Temple and Schur bounds for Ni₆ as a 2×3 grid

All 6 sites are Ni²⁺ (s = 1). H = Σ J Sᵢ·Sⱼ over 7 bonds (model values, cm⁻¹):
J = 10 on 1–2, 2–3, 2–5, 4–5, 5–6
J = −4 on 1–4, 3–6
Bound E(S), the lowest energy of total spin S, and find the ground state's spin.

Bounds are rounded outwards (lower ones down, upper ones up), and the squared elements w and the terms of Schur's sum are rounded up. Errors and differences come from the printed numbers.

With S(…) summing spins, H is H₀ = 10 S(1,3)·S₂ + 10 S(4,6)·S₅ plus V = −4 S₁·S₄ + 10 S₂·S₅ − 4 S₃·S₆. If S(1,3), S(1,2,3), S(4,6) and S(4,5,6) have spins a, b, c and d, H₀ has Kambe's levels ε = −5 a(a+1) + 5 b(b+1) − 5 c(c+1) + 5 d(d+1) − 20. Piece by piece,
  −4 S₁·S₄ ≥ −4×1×1 = −4
  10 S₂·S₅ ≥ −10×1×(1 + 1) = −20
  −4 S₃·S₆ ≥ −4×1×1 = −4
So V ≥ −4 − 20 − 4 = −28.

By Weyl, a sector's nth level is at least its nth ε − 28; ρ is this bound for n = 2. Its first Kambe state has ⟨H⟩ = η ≥ E, where each bond of V adds J × projection factors × the dot product of the groups it joins. V's squared elements w to other states follow from 6j symbols, and only nonzero ones are listed. Temple gives E ≥ η − Σw/(ρ − η) if η < ρ. The Schur complement gives E ≥ L if L < ρ and Σ w/(ε − 28 − L) ≤ η − L.

S = 2, 40 multiplets: (a, b, c, d) = (2, 1, 2, 1) at ε = −60, (1, 1, 2, 1) at −40, (2, 1, 1, 1) at −40, (2, 1, 2, 2) at −40, …
  η = −60 − 4×(3/4)×(3/4) + 10×(−1/2)×(−1/2) − 4×(3/4)×(3/4) = −62, and ρ = −68.
  To (2, 1, 2, 2) at −40: w = (−3×4 + 4×10 − 3×4)²×27/1280 = 5.4
  To (2, 2, 2, 1) at −40: w = (−3×4 + 4×10 − 3×4)²×27/1280 = 5.4
  To (1, 1, 1, 1) at −20: w = (−4 − 4)²×25/2304 < 0.6945
  To (2, 2, 2, 2) at −20: w = (−4 + 4×10 − 4)²×189/6400 = 30.24
  To (1, 0, 1, 2) at −10: w = (−4 − 4)²×1/432 < 0.1482
  To (1, 2, 1, 0) at −10: w = (−4 − 4)²×1/432 < 0.1482
  To (1, 1, 1, 2) at 0: w = (−4 − 4)²×1/768 < 0.08334
  To (1, 2, 1, 1) at 0: w = (−4 − 4)²×1/768 < 0.08334
  To (1, 2, 1, 2) at 20: w = (−4 − 4)²×7/172800 < 0.002593
  Temple fails, as η ≥ ρ.
  Schur: L = −69.72 works, as 5.4/1.72 + 5.4/1.72 + 0.6945/21.72 + 30.24/21.72 + 0.1482/31.72 + 0.1482/31.72 + 0.08334/41.72 + 0.08334/41.72 + 0.002593/61.72 ≤ 3.14 + 3.14 + 0.032 + 1.393 + 0.005 + 0.005 + 0.002 + 0.002 + 0.001 = 7.72 ≤ 7.72.

S = 1, 36 multiplets: (a, b, c, d) = (2, 1, 2, 1) at ε = −60, (1, 0, 2, 1) at −50, (2, 1, 1, 0) at −50, (1, 1, 2, 1) at −40, …
  η = −60 − 4×(3/4)×(3/4)×(−1) + 10×(−1/2)×(−1/2)×(−1) − 4×(3/4)×(3/4)×(−1) = −58, and ρ = −78.
  To (2, 1, 2, 2) at −40: w = (−3×4 + 4×10 − 3×4)²×3/256 = 3
  To (2, 2, 2, 1) at −40: w = (−3×4 + 4×10 − 3×4)²×3/256 = 3
  To (1, 0, 1, 1) at −30: w = (−4 − 4)²×25/432 < 3.704
  To (1, 1, 1, 0) at −30: w = (−4 − 4)²×25/432 < 3.704
  To (1, 1, 1, 1) at −20: w = (−4 − 4)²×25/2304 < 0.6945
  To (2, 2, 2, 2) at −20: w = (−4 + 4×10 − 4)²×81/1280 = 64.8
  To (1, 1, 1, 2) at 0: w = (−4 − 4)²×5/6912 < 0.0463
  To (1, 2, 1, 1) at 0: w = (−4 − 4)²×5/6912 < 0.0463
  To (1, 2, 1, 2) at 20: w = (−4 − 4)²×1/11520 < 0.005556
  Temple fails, as η ≥ ρ.
  Schur: L = −78.01 works, as 3/10.01 + 3/10.01 + 3.704/20.01 + 3.704/20.01 + 0.6945/30.01 + 64.8/30.01 + 0.0463/50.01 + 0.0463/50.01 + 0.005556/70.01 ≤ 0.3 + 0.3 + 0.186 + 0.186 + 0.024 + 2.16 + 0.001 + 0.001 + 0.001 = 3.159 ≤ 20.01. Only L < ρ stops L from rising, although V doesn't couple the first state to the second.

S = 0, 15 multiplets: (a, b, c, d) = (2, 1, 2, 1) at ε = −60, (1, 0, 1, 0) at −40, (1, 1, 2, 1) at −40, (2, 1, 1, 1) at −40, …
  η = −60 − 4×(3/4)×(3/4)×(−2) + 10×(−1/2)×(−1/2)×(−2) − 4×(3/4)×(3/4)×(−2) = −56, and ρ = −68.
  To (1, 0, 1, 0) at −40: w = (−4 − 4)²×25/108 < 14.82
  To (1, 1, 1, 1) at −20: w = (−4 − 4)²×25/576 < 2.778
  To (2, 2, 2, 2) at −20: w = (−4 + 4×10 − 4)²×27/320 = 86.4
  To (1, 2, 1, 2) at 20: w = (−4 − 4)²×1/8640 < 0.007408
  Temple fails, as η ≥ ρ.
  Schur: L = −69.58 works, as 14.82/1.58 + 2.778/21.58 + 86.4/21.58 + 0.007408/61.58 ≤ 9.38 + 0.129 + 4.004 + 0.001 = 13.514 ≤ 13.58.

S = 3, 29 multiplets: (a, b, c, d) = (2, 1, 2, 2) at ε = −40, (2, 2, 2, 1) at −40, (1, 1, 2, 2) at −20, (2, 1, 1, 2) at −20, …
  η = −40 − 4×(3/4)×(5/12)×2 + 10×(−1/2)×(1/6)×2 − 4×(3/4)×(5/12)×2 = −140/3, between −46.667 and −46.666. The lowest ε is degenerate, so Weyl's E ≥ −68 stands.

Diagonalization certifies −63.557 ≤ E(2) ≤ −63.556. Errors from that upper end, relative to η − E ≈ −62 + 63.556 = 1.556, with Schur and Ritz keeping the lowest Kambe states exactly:
  Weyl: ≥ −88 (1571%)
  1 state: ≥ −69.72 (396%), ≤ −62 (100%)
  5 states: ≥ −65.61 (132%), ≤ −62.48 (69%)
  9 states: ≥ −65.61 (132%), ≤ −62.48 (69%)
  23 states: ≥ −63.577 (1.3%), ≤ −63.524 (2.1%)
With the true second level, about −51.71, in place of ρ, Temple's formula would give −62 − 42.200173/10.29 ≈ −66.10, an error of 163%.

For other spins Weyl gives E(4) ≥ −48 from (2, 2, 2, 2), E(5) ≥ −18 from (2, 2, 2, 3), E(6) ≥ 12 from (2, 3, 2, 3). That leaves S = 0, 1, 2 and 3 open. With every sector diagonalized, E(2) ≤ −63.556 and any other spin has E ≥ −60.458, so 2 is lowest, by at least 3.098 cm⁻¹.